Xe⁴³⁺ with a weaker or stronger exclusion principle

Xe⁴³⁺ (sodium-like xenon) has 11 electrons and a fixed nucleus, with H = Σᵢ(−½∇ᵢ² − 54/rᵢ) + W (continuum, nonrelativistic, atomic units), where W sums 1/rᵢⱼ over 55 pairs. Suppose that the electrons were fermions with g spin states: g = 2 is the real case, and g = 11 has the same lowest energy as bosons. Bound the lowest energy E(g) for g = 1, 2, 6, 8 and 11.

Bounds on energies and on their ratios are rounded outwards (lower ones down, upper ones up). Gaps and percentages come from the printed numbers.

Without W, shell n holds gn² particles at −1458/n²:

g | shell populations | Σ 1/(2n²) | E(g) ≥
1 | 1, 4, 6 | 4/3 | −3888.0
2 | 2, 8, 1 | 37/18 | −5994.0
6 | 6, 5 | 29/8 | −10570.5
8 | 8, 3 | 35/8 | −12757.5
11 | 11 | 11/2 | −16038.0

Smearing the 11 electrons to Gaussians of width s lowers their repulsion, and their difference from a screening charge (charges q shaped like exp(−r²/a²)) has a positive Coulomb energy. Dropping that square gives Onsager's inequality W ≥ Σᵢu(rᵢ) − D, with u(r) = maxₛ[Σq erf(r/√(a² + s²))/r − 1/(√(2π)s)] and D = ΣΣqq′/√(π(a² + a′²)). That leaves independent electrons, whose lowest levels we add up. This holds for every g, with g(2l + 1) places in each level of −½∇² − 54/r + u.

For g = 1, (q, a) = (1.3, 0.04), (3.6, 0.096), (6.1, 0.24) gives D ≤ 315.99 and, per electron, the lower bounds 1s −1377.49, 2s −305.86, 2p³ −301.40, 3s −124.53, 3p³ −122.45, 3d² −118.63, so E(1) ≥ −3316.69 − 315.99 ≥ −3632.7. Hartree–Fock for 1s 2s 2p³ 3s 3p³ 3d² gives E(1) ≤ −3598.3.

For g = 2, (q, a) = (1.8, 0.028), (6.1, 0.083), (3.1, 0.18) gives D ≤ 529.97 (the unrounded sum of self-energies near 46.2, 179, 21.3 and cross terms near 141, 34.6, 108) and, per electron, the lower bounds 1s² −1332.85, 2s² −288.05, 2p⁶ −279.80, 3s −119.38, so E(2) ≥ −5039.98 − 529.97 ≥ −5570.0. Hartree–Fock for [Ne] 3s gives E(2) ≤ −5491.9.

For g = 6, (q, a) = (2.1, 0.016), (3.6, 0.033), (5.1, 0.11) gives D ≤ 882.69 and, per electron, the lower bounds 1s⁶ −1265.75, 2s⁵ −277.22, so E(6) ≥ −8980.60 − 882.69 ≥ −9863.3. Hartree–Fock for 1s⁶ 2s⁵ gives E(6) ≤ −9677.1.

For g = 8, (q, a) = (2.9, 0.016), (4.7, 0.033), (3.3, 0.11) gives D ≤ 1185.14 and, per electron, the lower bounds 1s⁸ −1226.32, 2s³ −270.64, so E(8) ≥ −10622.48 − 1185.14 ≥ −11807.7. Hartree–Fock for 1s⁸ 2s³ gives E(8) ≤ −11558.0.

For g = 11, (q, a) = (2, 0.013), (5.9, 0.025), (3.1, 0.047) gives D ≤ 1763.48 (the unrounded sum of self-energies near 123, 555, 81.6 and cross terms near 473, 143, 388) and, per electron, the lower bounds 1s¹¹ −1167.27, so E(11) ≥ −12839.97 − 1763.48 ≥ −14603.5. Hartree–Fock for 1s¹¹ gives E(11) ≤ −14242.9. By hand, 11 copies of exp(−ζr) with ζ = 54 − 5 × 10/16 = 50.875 give −11ζ²/2 ≤ −14235.4.

Each gap, split by evaluating the steps in the determinant, against its exchange and self-interaction energy X (uncertified):

g | gap | gap/upper bound's size | smearing loss | dropped square | the rest | X | gap/X
1 | 34.4 | 0.96% | 13.5 | 20.7 | 0.2 | 69.8 | 0.49
2 | 78.1 | 1.4% | 36.5 | 41.1 | 0.5 | 91.8 | 0.85
6 | 186.2 | 1.9% | 89.9 | 95.2 | 1.1 | 121 | 1.5
8 | 249.7 | 2.2% | 117.4 | 130.7 | 1.6 | 142 | 1.8
11 | 360.6 | 2.5% | 165.2 | 193.1 | 2.3 | 173 | 2.1

Thomas–Fermi theory would make E proportional to g^(2/3), which ratios of the bounds can test.

g | (g/2)^(2/3) | E(g)/E(2), certified | that scaling is
1 | 0.630 | 0.646 to 0.662 | too small
6 | 2.080 | 1.737 to 1.796 | too large
8 | 2.520 | 2.075 to 2.151 | too large
11 | 3.116 | 2.557 to 2.660 | too large

So the exclusion principle costs Xe⁴³⁺ between 8672.9 and 9111.6 hartree.